Barta bounds for the 2pπ level of AlN¹⁹⁺ at R = 0.15

An electron in ℝ³ has H = −½Δ − 13/r_A − 7/r_B in atomic units, with A and B fixed 0.15 apart. With ξ = (r_A+r_B)/0.15 and η = (r_B−r_A)/0.15, 2pπ is ρe^(iφ)f(ξ)g(η), in cylindrical ρ and φ, where f has no node and g has no node. We enclose its energy E without any integral.

Bounds are rounded outwards (lower ones down, upper ones up). Gaps come from the printed bounds.

The atomic ψ = ρe^(iφ)exp(−(13/2)r_A) has Hψ/ψ = −169/8 − 7/r_B, which has no floor. With both cusps, ρe^(iφ)exp(−(13/2)r_A − (7/2)r_B) has Hψ/ψ = −109/4 − (91/4)cos θ, where AB subtends θ at the electron, so −50 ≤ E ≤ −9/2.

For E = −(800/9)p², 2r_Ar_B(H−E) acts on fg as the sum of
X = −(ξ²−1)∂² − 4ξ∂ + p²(ξ²−1) − 3ξ and Y = −(1−η²)∂² + 4η∂ + p²(1−η²) − 0.9η.
X's lowest eigenvalue α and Y's lowest β grow with p and cancel at 2pπ, so α + β ≥ 0 at some p proves E ≥ −(800/9)p². By Barta's inequality they lie within the ranges of Xf/f and Yg/g for positive trial functions.

From below, take p = 0.718, t = (ξ−1)/(ξ+1) in [0,1), and f = (ξ+1)^(0.09) e^(−0.718ξ)h(t). Then Xf/f has the term (1.436×2.09 − 3)ξ ≥ 0.00124, and the rest is −0.3092 − 0.0981t − [t(1−t)²h″ + (2 − 4.692t − 0.18t²)h′]/h. Put h = exp(∫v dt) with v = 0.02. That makes the rest
−0.3492 − 0.0047t + 0.0044t² − 0.0004t³,
whose turning and end values are −0.3492 at t = 0, −0.3505 at 0.57 and −0.3499 at 1. Adding the ξ term's 0.00124, α ≥ −0.350.
Put g = exp(∫v dη) with v = 0.23 + 0.1η. Then Yg/g = 0.5155 − 0.9η − 0.5155η² − (1−η²)(0.1529 + 0.046η + 0.01η²) + 4η(0.23 + 0.1η)
= 0.3626 − 0.026η + 0.0274η² + 0.046η³ + 0.01η⁴,
whose turning and end values are 0.3800 at η = −1, 0.3815 at −0.82, 0.3586 at 0.27 and 0.4200 at 1. So β ≥ 0.358, α + β ≥ 0.008, and E ≥ −(800/9)(0.718)² ≥ −45.83. Here and below, coefficients are shown rounded, but each step and value uses the exact ones.

From above, take p = 0.713, and f = (ξ+1)^(0.1) e^(−0.713ξ)h(t). Then Xf/f has the term (1.426×2.1 − 3)ξ ≤ −0.0054, and the rest is −0.3426 − 0.11t − [t(1−t)²h″ + (2 − 4.652t − 0.2t²)h′]/h. Put h = exp(∫v dt) with v = 0.02. That makes the rest
−0.3826 − 0.0174t + 0.0048t² − 0.0004t³,
which runs from −0.3826 at t = 0 to −0.3956 at 1. Adding the ξ term's −0.0054, α ≤ −0.388.
Put g = exp(∫v dη) with v = 0.23 + 0.09η. Then Yg/g = 0.5084 − 0.9η − 0.5084η² − (1−η²)(0.1429 + 0.0414η + 0.0081η²) + 4η(0.23 + 0.09η)
= 0.3655 − 0.0214η − 0.0136η² + 0.0414η³ + 0.0081η⁴,
whose turning and end values are 0.3400 at η = −1, 0.3697 at −0.33, 0.3571 at 0.50 and 0.3800 at 1. So β ≤ 0.380, α + β ≤ −0.008, and E ≤ −(800/9)(0.713)² ≤ −45.18.

At p = 0.718, α's floor −0.350 becomes −0.41 without the coefficient 0.02. At p = 0.718, β's floor 0.358 becomes −0.50 without the coefficient 0.23 and −0.02 without the coefficient 0.1. Without (ξ+1)^(0.09), Xf/f would fall like −0.128ξ and give no bound.

Tuning p and the polynomials in the two exponents, of the listed degrees in t and η, gives these bounds on E. It starts from a fit to the finite-difference results below. The slack is how far the floors lie under α and β at the true p.
degrees | lower | upper | gap/(−E) | slack under α, β | time
0, 0 | −64.8 | −38.7 | 57% | 0.06, 1 | 3 ms
0, 1 | −50.1 | −44.1 | 13% | 0.06, 0.4 | 20 ms
1, 2 | −45.68 | −45.52 | 0.35% | 0.0001, 0.007 | 60 ms
1, 3 | −45.606 | −45.586 | 0.044% | 0.0001, 0.0002 | 70 ms
2, 4 | −45.6026 | −45.6013 | 0.0029% | 1×10⁻⁶, 5×10⁻⁵ | 80 ms
3, 6 | −45.601973 | −45.601961 | 2.6×10⁻⁵% | <10⁻⁶, <10⁻⁶ | 0.1 s

Finite differences, uncertified, give E ≈ −45.6020 and α = −β ≈ −0.3667. At degree 2, the best Yg/g touches its floor at −1.00 (weight 0.15) and 0.29 (weight 0.85), the weights being the Lagrange multipliers of the search for the highest floor. As a distribution these have ⟨η⟩ = 0.10 and ⟨η²⟩ = 0.22, against the true 0.09 and 0.21.